A sum of squares for an Anderson impurity model on a tree of six sites

The operator cᵢσ removes an electron of spin σ, with nᵢσ = c†ᵢσcᵢσ and nᵢ = nᵢ↑ + nᵢ↓. Summing over both spins, over all sites and over the bonds 1–2, 2–3, 2–4, 4–5, 4–6, H = −Σ t(c†ᵢσcⱼσ + h.c.) + Σ U nᵢ↑nᵢ↓ + Σ ε nᵢ. There are N particles. Enclose the lowest eigenvalue E₀ for
  (a) t = 3; U = 2 on site 1 and 0 elsewhere; ε = −3 on site 1 and 0 elsewhere; N = 2
  (b) t = 1; U = 6 on site 1 and 0 elsewhere; ε = −3 on site 1 and 0 elsewhere; N = 7

Bounds are rounded outwards (lower ones down, upper ones up). Unless stated otherwise, percentages come from the rounded numbers as printed.

(a) The aim is to write the energy as a constant plus squares A†A, whose means cannot be negative. H is unchanged by complex conjugation, ↑ ↔ ↓ and the site permutation (5 6). Average the ground state over the group that these generate, and write ≃ between operators that then have equal means. Then H ≃ −6n₁↑ − 12c†₁↑c₂↑ − 12c†₂↑c₃↑ − 12c†₂↑c₄↑ − 24c†₄↑c₅↑ + 2n₁↑n₁↓. Take
  A₁ = 2n₅↓ − c†₅↓c₄↓ (a G condition, as squares of one-body operators are called)
    A₁†A₁ = n₄↓ + 4n₅↓ − n₄↓n₅↓ − (2c†₄↓c₅↓ + h.c.) ≃ n₄↑ + 4n₅↑ − 4c†₄↑c₅↑ − n₄↑n₅↑
  A₂ = 2n₃↓ − c†₃↓c₂↓ (a G condition)
    A₂†A₂ = n₂↓ + 4n₃↓ − n₂↓n₃↓ − (2c†₂↓c₃↓ + h.c.) ≃ n₂↑ + 4n₃↑ − 4c†₂↑c₃↑ − n₂↑n₃↑
  A₃ = 5n₂↓ − 6c†₂↓c₁↓ (a G condition)
    A₃†A₃ = 36n₁↓ + 25n₂↓ − 36n₁↓n₂↓ − (30c†₁↓c₂↓ + h.c.) ≃ 36n₁↑ + 25n₂↑ − 60c†₁↑c₂↑ − 36n₁↑n₂↑
  A₄ = 5n₂↓ − 6c†₂↓c₄↓ (a G condition)
    A₄†A₄ = 25n₂↓ + 36n₄↓ − 36n₂↓n₄↓ − (30c†₂↓c₄↓ + h.c.) ≃ 25n₂↑ + 36n₄↑ − 60c†₂↑c₄↑ − 36n₂↑n₄↑
  (Σn − 2) ≃ −2 + 2n₁↑ + 2n₂↑ + 2n₃↑ + 2n₄↑ + 4n₅↑, whose mean is 0
Let W = 30A₁†A₁ + 15A₂†A₂ + A₃†A₃ + A₄†A₄ − 33(Σn − 2), and compare it with the energy term by term:
operator | coefficient in W | in 5H
c†₁↑c₂↑ | −60 | −60
c†₂↑c₃↑ | 15·(−4) = −60 | −60
c†₂↑c₄↑ | −60 | −60
c†₄↑c₅↑ | 30·(−4) = −120 | −120
n₁↑n₁↓ | 0 | 10
n₁↑ | 36 − 33·2 = −30 | −30
n₅↑ | 30·4 − 33·4 = −12 | 0
n₄↑ | 30 + 36 − 33·2 = 0 | 0
n₄↑n₅↑ | 30·(−1) = −30 | 0
n₃↑ | 15·4 − 33·2 = −6 | 0
n₂↑ | 15 + 25 + 25 − 33·2 = −1 | 0
n₂↑n₃↑ | 15·(−1) = −15 | 0
n₁↑n₂↑ | −36 | 0
n₂↑n₄↑ | −36 | 0
1 | −33·(−2) = 66 | 0
So 5H ≃ W − 66 + n₂↑ + 6n₃↑ + 12n₅↑ + 10n₁↑n₁↓ + 36n₁↑n₂↑ + 15n₂↑n₃↑ + 36n₂↑n₄↑ + 30n₄↑n₅↑. As ⟨W⟩ ≥ 0 and products of n's have means in [0, 1] and the other terms in [−½, ½], E₀ ≥ −66/5 = −13.2.

For an upper bound, fill the orbital (2, 2, 1, 2, 1, 1) with both spins. Then γᵢⱼ = ⟨c†ᵢcⱼ⟩ for one spin is the sum of vᵢvⱼ/|v|² over the orbitals v, so γ₁₁ = γ₂₂ = γ₄₄ = γ₁₂ = γ₂₄ = 4/15, γ₃₃ = γ₅₅ = γ₆₆ = 1/15, γ₂₃ = γ₄₅ = γ₄₆ = 2/15. By Wick's theorem, ⟨nᵢnⱼ⟩ = γᵢᵢγⱼⱼ − γᵢⱼ², without the last term for opposite spins, so ⟨n₁↑n₁↓⟩ = 16/225. This gives −24·(4/15) − 36·(2/15) = −56/5 from the hopping, 2·(16/225) = 32/225 from the interaction and −6·(4/15) = −8/5 from the site terms. So ⟨H⟩ = −2848/225 ≤ −12.6577.

Hence −13.2 ≤ E₀ ≤ −12.6577, a gap of 4.8% of the energy that the trial state gains by hopping (11.2). Numerically (uncertified) E₀ ≈ −12.8110, so the lower bound has 72% of the slack. Of the unrounded lower bound's slack in the ground state, in shares rounded to add up, the squares in turn hold 1%, 1%, 4%, under 1%, and the leftover terms 94%.

(b) Average as before. Then H ≃ −6n₁↑ − 4c†₁↑c₂↑ − 4c†₂↑c₃↑ − 4c†₂↑c₄↑ − 8c†₄↑c₅↑ + 6n₁↑n₁↓. Take
  A₁ = c₂↑ − 3c₄↑ + 2c₅↑ + 2c₆↑
    A₁†A₁ = n₂↑ + 9n₄↑ + 4n₅↑ + 4n₆↑ − (3c†₂↑c₄↑ − 2c†₂↑c₅↑ − 2c†₂↑c₆↑ + 6c†₄↑c₅↑ + 6c†₄↑c₆↑ − 4c†₅↑c₆↑ + h.c.) ≃ n₂↑ + 9n₄↑ + 8n₅↑ − 6c†₂↑c₄↑ + 8c†₂↑c₅↑ − 24c†₄↑c₅↑ + 8c†₅↑c₆↑
  A₂ = 2c₁↑ − 3c₂↑ + 2c₃↑ + c₄↑
    A₂†A₂ = 4n₁↑ + 9n₂↑ + 4n₃↑ + n₄↑ − (6c†₁↑c₂↑ − 4c†₁↑c₃↑ − 2c†₁↑c₄↑ + 6c†₂↑c₃↑ + 3c†₂↑c₄↑ − 2c†₃↑c₄↑ + h.c.) ≃ 4n₁↑ + 9n₂↑ + 4n₃↑ + n₄↑ − 12c†₁↑c₂↑ + 8c†₁↑c₃↑ + 4c†₁↑c₄↑ − 12c†₂↑c₃↑ − 6c†₂↑c₄↑ + 4c†₃↑c₄↑
  A₃ = c†₂↑ + 3c†₄↑ + 2c†₅↑ + 2c†₆↑
    A₃†A₃ = 18 − n₂↑ − 9n₄↑ − 4n₅↑ − 4n₆↑ − (3c†₂↑c₄↑ + 2c†₂↑c₅↑ + 2c†₂↑c₆↑ + 6c†₄↑c₅↑ + 6c†₄↑c₆↑ + 4c†₅↑c₆↑ + h.c.) ≃ 18 − n₂↑ − 9n₄↑ − 8n₅↑ − 6c†₂↑c₄↑ − 8c†₂↑c₅↑ − 24c†₄↑c₅↑ − 8c†₅↑c₆↑
  A₄ = 2c†₁↑ + 3c†₂↑ + 2c†₃↑ + c†₄↑
    A₄†A₄ = 18 − 4n₁↑ − 9n₂↑ − 4n₃↑ − n₄↑ − (6c†₁↑c₂↑ + 4c†₁↑c₃↑ + 2c†₁↑c₄↑ + 6c†₂↑c₃↑ + 3c†₂↑c₄↑ + 2c†₃↑c₄↑ + h.c.) ≃ 18 − 4n₁↑ − 9n₂↑ − 4n₃↑ − n₄↑ − 12c†₁↑c₂↑ − 8c†₁↑c₃↑ − 4c†₁↑c₄↑ − 12c†₂↑c₃↑ − 6c†₂↑c₄↑ − 4c†₃↑c₄↑
  A₅ = c†₁↑c†₁↓ (a Q condition, as squares of pairs c†c† are called)
    A₅†A₅ = 1 − n₁↑ − n₁↓ + n₁↑n₁↓ ≃ 1 − 2n₁↑ + n₁↑n₁↓
Let W = A₁†A₁ + A₂†A₂ + A₃†A₃ + A₄†A₄ + 18A₅†A₅:
operator | in W | in 6H
c†₁↑c₂↑ | −12 − 12 = −24 | −24
c†₂↑c₃↑ | −12 − 12 = −24 | −24
c†₂↑c₄↑ | −6 − 6 − 6 − 6 = −24 | −24
c†₄↑c₅↑ | −24 − 24 = −48 | −48
n₁↑n₁↓ | 18 | 36
n₁↑ | 4 − 4 + 18·(−2) = −36 | −36
n₂↑ | 1 + 9 − 1 − 9 = 0 | 0
c†₂↑c₅↑ | 8 − 8 = 0 | 0
n₄↑ | 9 + 1 − 9 − 1 = 0 | 0
n₅↑ | 8 − 8 = 0 | 0
c†₅↑c₆↑ | 8 − 8 = 0 | 0
c†₁↑c₃↑ | 8 − 8 = 0 | 0
c†₁↑c₄↑ | 4 − 4 = 0 | 0
n₃↑ | 4 − 4 = 0 | 0
c†₃↑c₄↑ | 4 − 4 = 0 | 0
1 | 18 + 18 + 18 = 54 | 0
So 6H ≃ W − 54 + 18n₁↑n₁↓. Thus E₀ ≥ −9.

For an upper bound, take the product (unnormalized; a ket lists its sites' occupations 0, ↑, ↓ or 2, and its own creation operators stand in the order of those sites, ↑ before ↓):
  |2↑0⟩ + |20↑⟩ − 4|↑20⟩ − 3|↑↑↓⟩ + 4|↑↓↑⟩ − 4|↑02⟩ − |↓↑↑⟩ + |02↑⟩ − |0↑2⟩ on sites 1, 2 and 3, with ⟨c†₁↑c₂↑⟩ = ⟨c†₁↓c₂↓⟩ = 9/62, ⟨c†₂↑c₃↑⟩ = ⟨c†₂↓c₃↓⟩ = 29/62, ⟨n₁↑n₁↓⟩ = 1/31, ⟨n₁↑⟩ = 59/62, ⟨n₁↓⟩ = 3/62
  2|220⟩ − 2|2↑↓⟩ + 2|2↓↑⟩ + 2|202⟩ + 3|↑2↓⟩ + 3|↑↓2⟩ − 3|↓2↑⟩ − 3|↓↑2⟩ + 4|022⟩ on sites 4, 5 and 6, with ⟨c†₄↑c₅↑⟩ = ⟨c†₄↓c₅↓⟩ = ⟨c†₄↑c₆↑⟩ = ⟨c†₄↓c₆↓⟩ = 6/17
The blocks are created one after another. Between two of them, hopping has mean 0, and densities are independent. This gives −4·(9/62) − 4·(29/62) − 8·(6/17) = −2780/527 from the hopping, 6·(1/31) = 6/31 from the interaction and −3·(59/62) − 3·(3/62) = −3 from the site terms. So ⟨H⟩ = −4259/527 ≤ −8.0815.

Hence −9 ≤ E₀ ≤ −8.0815, a gap of 17% of the energy that the trial state gains by hopping (5.275). Numerically E₀ ≈ −8.4874, so the lower bound has 56% of the slack.